Delsarte–Yudin bounds for 100 particles on the sphere S⁴ with the Gaussian core exp(−4r²)

N = 100 classical particles lie on the unit sphere in ℝ⁵, and r is the chord between two. The energy E sums exp(−4r²) over all 4950 pairs, and E₀ is its minimum.

Bounds are rounded outwards (lower ones down, upper ones up). Gaps come from the printed bounds, and shares of the gap are rounded so that they add up.

With t = x·y = 1 − r²/2, a pair has f(t) = exp(8t − 8). The zonal polynomials of S⁴ are P₁ = t, P₂ = (5t² − 1)/4, P₃ = (7t³ − 3t)/4, P₄ = (21t⁴ − 14t² + 1)/8, P₅ = (33t⁵ − 30t³ + 5t)/8, P₆ = (429t⁶ − 495t⁴ + 135t² − 5)/64, … By the addition theorem, each structure factor S_k = 1 + (1/50) Σ_pairs P_k(t) is a sum of squares. For h = Σ c_k P_k,
E = 5000 c₀ − 50 h(1) + Σ_pairs (f − h) + 50 Σ_(k≥1) c_k S_k,
so E₀ ≥ 5000 c₀ − 50 h(1) if h ≤ f and c₁, c₂, … ≥ 0.

Where should h touch f? The uniform moments are ⟨t^j⟩ = 0, 1/5, 0, 3/35, 0, 1/21, 0, 1/33, … If S₁ to S_m vanished, a particle's 99 partners would have Σ t^j = 100⟨t^j⟩ − 1 = −1, 19, −1, 53/7, −1, 79/21, −1, 67/33, … up to j = m. Rule m, the Gauss or Radau quadrature for these sums, puts w partners at each root t of a polynomial. As f's derivatives are nonnegative, its Hermite interpolant there is an h ≤ f. Each has c_k ≥ 0, and proves E₀ ≥ 50 Σ w f. The last column is the rule's own 1 + Σ w P_(m+1)(t), which no real configuration can make negative. All entries are calculated from the unrounded t and w.
m | polynomial | t (w) | f(t) | lower bound | S_(m+1)
1 | 99t + 1 | −0.010 (99) | 0.0003094 | 1.5 | −24
2 | (t + 1)(49t − 9) | −1 (16.21), 0.184 (82.79) | 1.125×10⁻⁷, 0.001458 | 6.0 | −26
3 | 47t² + 2t − 9 | −0.459 (48.24), 0.417 (50.76) | 8.503×10⁻⁶, 0.009416 | 23.9 | −10
4 | (t + 1)(63t² − 14t − 9) | −1 (4.71), −0.283 (55.74), 0.505 (38.55) | 1.125×10⁻⁷, 3.491×10⁻⁵, 0.01907 | 36.8 | −10
5 | 56t³ + 7t² − 22t − 1 | −0.671 (21.41), −0.045 (51.07), 0.591 (26.51) | 1.566×10⁻⁶, 0.0002340, 0.03791 | 50.85 | −4.6
6 | (t + 1)(147t³ − 21t² − 49t + 3) | −1 (1.72), −0.542 (29.11), 0.060 (46.2), 0.624 (21.96) | 1.125×10⁻⁷, 4.396×10⁻⁶, 0.0005435, 0.04954 | 55.65 | −3.5
7 | 105t⁴ + 42t³ − 56t² − 14t + 3 | −0.802 (8.6), −0.385 (31.6), 0.144 (39.57), 0.644 (19.23) | 5.473×10⁻⁷, 1.542×10⁻⁵, 0.001059, 0.05774 | 57.64 | 0.50
At m = 8 the rule needs w = −0.71 at t = −1. Rule 7 has S₉ = 5.7, S₁₀ = 1.8, S₁₁ = −2.9, S₁₂ = 0.86, S₁₃ = 1.6.

For an explicit h of degree 5, round the nodes to −0.7, −0.7, 0, 0, 0.6, 0.6 (doubled where h is tangent). Calculated unrounded and shown to 5 decimals (or to one digit where that would give 0), f's divided differences are
order 0: 1×10⁻⁶, 1×10⁻⁶, 0.00034, 0.00034, 0.04076, 0.04076
order 1: 0.00001, 0.00048, 0.00268, 0.06738, 0.3261
order 2: 0.00067, 0.00315, 0.10782, 0.4312
order 3: 0.00355, 0.08052, 0.53896
order 4: 0.05921, 0.35265
order 5: 0.22572
h = 1×10⁻⁶ + 0.00001(t + 0.7) + 0.00067(t + 0.7)² + 0.00355(t + 0.7)²t + 0.05921(t + 0.7)²t² + 0.22572(t + 0.7)²t²(t − 0.6)
= 0.00034 + 0.00268t − 0.03172t² + 0.00743t³ + 0.23979t⁴ + 0.22572t⁵
= 0.01455 + 0.05961 P₁ + 0.10251 P₂ + 0.12151 P₃ + 0.09135 P₄ + 0.05472 P₅.
Here f − h = (t + 0.7)²t²(t − 0.6)² f⁽⁶⁾(ξ)/720 ≥ 0, h(1) = 0.44425 and E₀ ≥ 50.5.

Rule 7 violates S₁₁ ≥ 0. Linear programs go further, with h ≤ f proved in interval arithmetic.
degree | k > 7 held at S_k ≈ 0 | nearest shells t (w) with w ≥ 0.01, uncertified | lower bound | next S_k ≤ −0.002 (k ≤ 24) | seconds
11 | 11 | −0.237 (22.82), 0.177 (34.97), 0.648 (18.57) | 57.904 | S₁₂ = −1.1 | 0.05
12 | 11, 12 | −0.162 (19.33), 0.188 (32.71), 0.648 (18.46) | 57.926 | S₁₃ = −0.70 | 0.04
13 | 11, 12, 13 | −0.041 (17.11), 0.212 (27.57), 0.65 (18.22) | 57.984 | S₂₁ = −0.073 | 0.04
21 | 11, 12, 13, 21 | −0.03 (16.96), 0.214 (27.07), 0.65 (18.21) | 57.985 | – | 0.07

The best of 1000 numerical descents has, numerically, 100 inequivalent sites, with t from −0.961 to 0.733. Its verified energy gives 57.985 ≤ E₀ ≤ 58.707. Random positions average 101.51, so the correlation energy (the amount that the upper bound saves) is 42.80. Relative to the correlation energy, the gap is 134% at degree 1, 123% at 2, 81% at 3, 51% at 4, 18% at 5, 7.1% at 6, 2.5% at 7, 1.9% at 11, 1.8% at 12, 1.7% at 13 and 1.7% at 21.

Of the remaining gap of 0.722, Σ (f − h) supplies 42.8% (all shares are uncertified, and from unrounded values). Here the trial's pairs are assigned to the relaxed optimum's nearest shell in t:
r | partners, relaxed | partners, trial | share of gap
0.837 | 18.2 | 19.16 | 33.8%
1.254 | 27.1 | 25.02 | 3.2%
1.435 | 17.0 | 18.96 | 0.2%
1.639 | 18.3 | 15.72 | under 0.1%
1.763 | 12.9 | 14.62 | 0.3%
1.919 | 5.59 | 5.52 | 5.3%
The S_k supply 57.2%, with 8.2% from those that the next table leaves out. Forbidding P_k at degree 21 adds the last column to the relative gap. A 0 means zero within the solvers' tolerance.
k | c_k | relaxed S_k | trial S_k | share of gap | loss
1 | 0.0704 | 0 | 4.8×10⁻⁷ | under 0.1% | 135%
2 | 0.129 | 0 | 0.00029 | 0.3% | 127%
5 | 0.101 | 0 | 0.0046 | 3.2% | 43%
6 | 0.0503 | 0 | 0.022 | 7.7% | 14%
7 | 0.0181 | 0 | 0.15 | 18.5% | 3.9%
8 | 0 | 1.4 | 2.0 | 0% | 0
9 | 0 | 4.1 | 3.1 | 0% | 0
10 | 0 | 1.2 | 0.80 | 0% | 0
11 | 0.00417 | 0 | 0.36 | 10.4% | 0.75%
13 | 0.00190 | 0 | 0.68 | 8.9% | 0.13%

No slack term can exceed the gap, so a ground state has S₁ ≤ 0.722/(50c₁) ≤ 0.21, or |Σx| ≤ 4.6.